The best order of 4 unequal parallel dipoles on a ring

4 classical particles move on a circle of radius 1: 1 of kind A (moment q = 2), 2 of kind B (moment q = 4) and 1 of kind C (moment q = 9). A pair at chord distance r adds qq′/r³. Find the order in the ground state, and enclose its energy E₀.

Bounds, including the cost of other orders, are rounded outwards (lower ones down, upper ones up), and the closest rival's energy down and its slack up. Percentages come from the printed bounds.

Clusters first. Each pair is best off diametrically opposite, which gives AB 2 × 1, AC 1 × 2.25, BB 1 × 2, BC 2 × 4.5. So E₀ ≥ 15.25. The sum of a triple's three such pair energies has the minimum (certified as below) ABB 6.013 (×1), ABC 11.110 (×2), BBC 16.481 (×1). Each pair lies in 2 triples, and dividing the total by 2 gives E₀ ≥ 22.35.

In a fixed cyclic order a pair's angle θ stays between 0 and 2π, and with r = 2 sin(θ/2) its energy has a second derivative of at least (3/32)qq′. Under shifts δ with Σqδ = 0, the pairs' Taylor terms ½ × (3/32)qq′(δ − δ′)² add up to (57/64)Σqδ², as Σq = 19. So trial angles with net torques G (per radian) bound their whole order by E ≥ E_trial − Σ (16/57)G²/q. Take ABBC at 0, 75, 162, 269 degrees. For each later particle, a row gives the distance, the pair energy and the torque on that particle, each calculated from the angles.
A₁ | 1.218, 4.433, 8.665 | 1.975, 1.038, 0.247 | 1.427, 6.201, −9.14
B₂ | 1.377, 6.132, 9.692 | 1.985, 4.602, −0.848
B₃ | 1.608, 8.663, 9.616
particle | G | slack
A₁ | 0.228 | 0.0073
B₂ | −0.179 | 0.0022
B₃ | 0.323 | 0.0073
C₄ | −0.372 | 0.0043
The rows' pair energies sum to 11.672 + 10.734 + 8.663. The minimum for ABBC is therefore in [31.047, 31.069].

trial for ABBC | lower | upper | gap/E₀
equal spacing | 17 | 34 | 55%
equilibrium rounded to 5° | 30.52 | 31.14 | 2.0%
equilibrium rounded to 1° | 31.047 | 31.069 | 0.071%
equilibrium rounded to 0.1° | 31.06652 | 31.06665 | 0.00042%
Measured from the final upper bound, the cluster bounds leave 51% and 28%.

The closest rival, ABCB, taken at 0, 74, 180, 286, has the torques 0, 0.115, 0, −0.115, so it can't go below its energy less its slack, 31.345 − 0.002 = 31.343. Certifying all 2 orders (up to rotation and reflection) at their equilibria, in interval arithmetic, took under 0.01 s.
rank | order | spacings, each to the nearest degree | E, at least
1 | ABBC | 75, 87, 106, 91 | 31.06662
2 | ABCB | 74, 106, 106, 74 | 31.345
The first equilibrium's energy is at most 31.06663. So 31.06662 ≤ E₀ ≤ 31.06663, and the ground state is ABBC. Any inequivalent order costs at least 0.27 more, about 0.87% of E₀.